Bazley's matrices for the lowest Pᵒ state of two particles of masses 2 and 1 around a charge 2

In the continuum, with a fixed nucleus, in units of 1/2 bohr and 4 hartree,
H = p₁²/4 + p₂²/2 − 1/r₁ − 1/r₂ + 1/(2r₁₂).
Bound E, the bottom of the spectrum with L = 1 and odd parity.

Final and intermediate bounds are rounded outwards (lower ones down, upper ones up), with their coefficients rounded in the safe direction. Gaps come from the printed bounds.

1. No repulsion. The lowest Pᵒ levels Eₖ are −9/8 (1s2p), −19/18 (1s3p), −33/32 (1s4p) and −51/50 (1s5p), with the continuum at −1, so E ≥ −1.125. The radial functions, before normalizing, are
1s of particle 1: e^(−2r); 2p of particle 2: r·e^(−r/2); 3p of particle 2: (6r − r²)e^(−r/3); 4p of particle 2: (80r − 20r² + r³)e^(−r/4).

2. The matrix B of r₁₂. With x < y the two radii, r₁₂'s Legendre series contains (x²/(3y) + y)P₀. Call the radial integrals Dₖ. For example, particle 1's 1s cloud, spherically averaged, lies at a mean distance r + 1/(4r) − (1/(4r) + 1/4)e^(−4r) from a point at radius r.
B₁₁ = D₀ = 5.06232
B₁₂ = D₀ ≈ −1.75422
B₂₂ = D₀ ≈ 12.5277
B₁₃ = D₀ ≈ −0.731717
B₂₃ = D₀ ≈ −3.75280
B₃₃ = D₀ ≈ 23.0156

3. Projecting the repulsion. On any span of these states, 1/(2r₁₂) ≥ B⁻¹/2 by Cauchy–Schwarz, while states outside it keep at least the next bare level. With 1s2p alone, B₁₁ ≤ 5.0624 gives E ≥ min(−9/8 + 1/(2·5.0624), −19/18) = −19/18 ≥ −1.05556.
For more states, let M = 2B + diag(1/(Eₖ − e)). By Sylvester's law of inertia, the projected operator has as many levels below e as there are Eₖ < e, less the number of M's negative pivots. Each M below comes from the rounded B, and its pivots have the same signs with the exact B.
With 1s3p added, at e = −1.03243, above two bare levels, M ≈ [−0.67800, −3.50844; −3.50844, −18.1868] has pivots −0.68, −0.032. So E ≥ −1.03243.
With 1s4p added, at e = −1.03243, above two bare levels, M ≈ [−0.67800, −3.50844, −1.463434; −3.50844, −18.1868, −7.50560; −1.463434, −7.50560, 893.4888] has pivots −0.68, −0.032, 897. So E ≥ −1.03243.

4. A trial state. Couple the orbitals e^(−8r) (s) and r·e^(−r) (p), which have ⟨p²⟩ = 64 and 1, and ⟨1/r⟩ = 8 and 1/2.
The first has the potential 1/r − (1/r + 8)e^(−16r), which over the second's radial density (4r⁴/3)e^(−2r) gives F⁰ ≈ 1/2 − 0.0000762 − 0.0001355 = 0.4997883.
Multiplying the exponents by t gives ⟨H⟩ ≤ 16.5t² − 8.250105t, whose minimum at t ≈ 0.2500 proves E ≤ −1.03127.

Result: −1.03243 ≤ E ≤ −1.03127. Relative to the trial energy's rise above step 1, 0.09373, the gaps are 25.9% (one state), 1.2% (two states) and 1.2% (three states). Removing the outer particle within this sector takes between 0.1250 and 0.1298 hartrees.

Second case. With a fixed nucleus, in units of 1/3 bohr and 9 hartree,
H = p₁²/4 + p₂²/2 − 1/r₁ − 1/r₂ + 1/(3r₁₂).

1. No repulsion. As in the last case.

2. The matrix B of r₁₂. As in the last case.

3. Projecting the repulsion. On any span of these states, 1/(3r₁₂) ≥ B⁻¹/3 by Cauchy–Schwarz, while states outside it keep at least the next bare level. With 1s2p alone, B₁₁ ≤ 5.0624 gives E ≥ min(−9/8 + 1/(3·5.0624), −19/18) ≥ −1.05916.
For more states, let M = 3B + diag(1/(Eₖ − e)).
With 1s3p added, at e = −1.05881, above one bare level, M ≈ [0.07894, −5.26266; −5.26266, 344.8552] has pivots 0.079, −5.99. So E ≥ −1.05881.
With 1s4p added, at e = −1.05860, above one bare level, M ≈ [0.12672, −5.26266, −2.195151; −5.26266, 366.0503, −11.25840; −2.195151, −11.25840, 105.6099] has pivots 0.13, 147, −3.54. So E ≥ −1.05860.
Likewise, at e = −1.02589, above three bare levels, M ≈ [5.09716, −5.26266, −2.195151; −5.26266, 3.8740, −11.25840; −2.195151, −11.25840, −117.5204] has pivots 5.10, −1.56, −1.17, so the second Pᵒ level is at least −1.02589.

4. A trial state. Couple the orbitals e^(−6r) (s) and r·e^(−r) (p), which have ⟨p²⟩ = 36 and 1, and ⟨1/r⟩ = 6 and 1/2.
The first has the potential 1/r − (1/r + 6)e^(−12r), which over the second's radial density (4r⁴/3)e^(−2r) gives F⁰ ≈ 1/2 − 0.000208 − 0.000357 = 0.499435.
Multiplying the exponents by t gives ⟨H⟩ ≤ 9.5t² − 6.333521t, whose minimum at t ≈ 0.3333 proves E ≤ −1.05561.

Result: −1.0586 ≤ E ≤ −1.05561. Relative to the trial energy's rise above step 1, 0.06939, the gaps are 5.1% (one state), 4.6% (two states) and 4.3% (three states). Removing the outer particle within this sector takes between 0.500 and 0.528 hartrees.

Third case. With a fixed nucleus, in units of 1/4 bohr and 16 hartree,
H = p₁²/4 + p₂²/2 − 1/r₁ − 1/r₂ + 1/(4r₁₂).

1. No repulsion. As in the last case.

2. The matrix B of r₁₂. As in the last case.

3. Projecting the repulsion. On any span of these states, 1/(4r₁₂) ≥ B⁻¹/4 by Cauchy–Schwarz, while states outside it keep at least the next bare level. With 1s2p alone, B₁₁ ≤ 5.0624 gives E ≥ min(−9/8 + 1/(4·5.0624), −19/18) ≥ −1.07562.
For more states, let M = 4B + diag(1/(Eₖ − e)).
With 1s3p added, at e = −1.07443, above one bare level, M ≈ [0.47471, −7.01688; −7.01688, 103.0925] has pivots 0.47, −0.63. So E ≥ −1.07443.
With 1s4p added, at e = −1.07409, above one bare level, M ≈ [0.60677, −7.01688, −2.926868; −7.01688, 104.0644, −15.01120; −2.926868, −15.01120, 115.4051] has pivots 0.61, 22.9, −2.87. So E ≥ −1.07409.
Likewise, at e = −1.03304, above two bare levels, M ≈ [9.37499, −7.01688, −2.926868; −7.01688, 5.6971, −15.01120; −2.926868, −15.01120, 650.7216] has pivots 9.37, 0.45, −14.9, so the second Pᵒ level is at least −1.03304.

4. A trial state. Couple the orbitals e^(−16r) (s) and r·e^(−3r) (p), which have ⟨p²⟩ = 256 and 9, and ⟨1/r⟩ = 16 and 3/2.
The first has the potential 1/r − (1/r + 16)e^(−32r), which over the second's radial density 324r⁴e^(−6r) gives F⁰ ≈ 3/2 − 0.00093 − 0.00157 = 1.49750.
Multiplying the exponents by t gives ⟨H⟩ ≤ 68.5t² − 17.12562t, whose minimum at t ≈ 0.1250 proves E ≤ −1.07039.

Result: −1.07409 ≤ E ≤ −1.07039. Relative to the trial energy's rise above step 1, 0.05461, the gaps are 9.6% (one state), 7.4% (two states) and 6.8% (three states). Removing the outer particle within this sector takes between 1.126 and 1.186 hartrees.